Making a bootstrap see the offset charge of a Cooper-pair box with Josephson energy −cos φ + 2 cos 3φ

An island has H = 4(n − g)² + V in units of e²/2C, with V = −cos φ + 2 cos 3φ and offset charge g = 0.1. The phase has period 2π, and n = −i d/dφ counts Cooper pairs, with no cut-off. Bound the ground energy E₀.

Bounds, including those on the charging energy, ε and the shift, are rounded outwards (lower ones down, upper ones up). Gaps and percentages come from the printed numbers.

The charging energy is 4n² − 0.8n + 0.04. With u = exp(iφ), n − g has the same commutators as n, so squares alone can't prove more than the ground energy at g = 0. But charges are integers, which makes P = n(n − 1) nonnegative.

Subtracting
  0.1n(n − 1)
leaves the charging energy 3.9n² − 0.7n + 0.04, which is at least 0.0085 for all real n. Its offset can only raise the energy, so E₀ ≥ 0.0085 + min ε, where ε is the local energy of any exp F under 3.9n² + V. Take
  F = 0.15 cos φ − 0.06 cos 3φ
  ∂F = −0.15 sin φ + 0.18 sin 3φ
  ε = −0.107055 − 0.415 cos φ + 0.149175 cos 2φ − 0.106 cos 3φ − 0.1053 cos 4φ + 0.06318 cos 6φ
A sum of squares proves ε ≥ −0.53, so E₀ ≥ −0.5215. On the charge states −1, 0, 1, 3,
  H = [4.84, −0.5, 0, 0; −0.5, 0.04, −0.5, 1; 0, −0.5, 3.24, 0; 0, 1, 0, 33.64],
and the vector (0.1, 1, 0.15, −0.03) gives E₀ ≤ −0.114.

Level L imposes ⟨O†O⟩ ≥ 0 on products of up to L of V's exponentials, or up to L − 1 and one charge, and ⟨O†PO⟩ ≥ 0 on products of up to L − 1. The duals are checked exactly. The gap is the distance to the best upper bound, relative to the shift E₀(g) − E₀(0) ≈ 0.0351.

L | free moments | lower bound without P | with P | gap | seconds
1 | 9 | −0.466 | −0.464 | 9.2 | 0.02
2 | 26 | −0.1778 | −0.1443 | 0.091 | 0.04
3 | 44 | −0.176260 | −0.141123 | 3.5×10⁻⁴ | 0.1
4 | 62 | −0.176257136 | −0.141110638 | 6.3×10⁻⁷ | 0.3

A trial state with |n| ≤ 30 gives E₀ ≤ −0.141110616. At g = 0, the last bound without P and a similar trial state put E₀(0) in [−0.176257136, −0.176257134], so the shift lies in [0.035146496, 0.035146520]. At level 2 the heaviest term with P is about 0.75 O†PO, with O ≈ 1 − 0.1u⁻¹, rounded to tenths and without any smaller terms.

kept at level 3 (selected cases) | lower bound | part of the full gain
no P | −0.17626 | 0%
only ⟨P⟩ ≥ 0 | −0.16591 | 29.5%
⟨O†PO⟩ with up to one exponential | −0.14227 | 96.8%
everything | −0.14113 | 100%

The last optimum without P has ⟨n⟩ = g and ⟨n(n − 1)⟩ = −0.048, which no integer charge allows.

As the offset varies:

g | E₀, from level 3 and a trial state
0.2 | [−0.037919, −0.037896]
0.3 | [0.123740, 0.123800]
0.4 | [0.3095, 0.3111]
0.5 | [0.4121, 0.4139]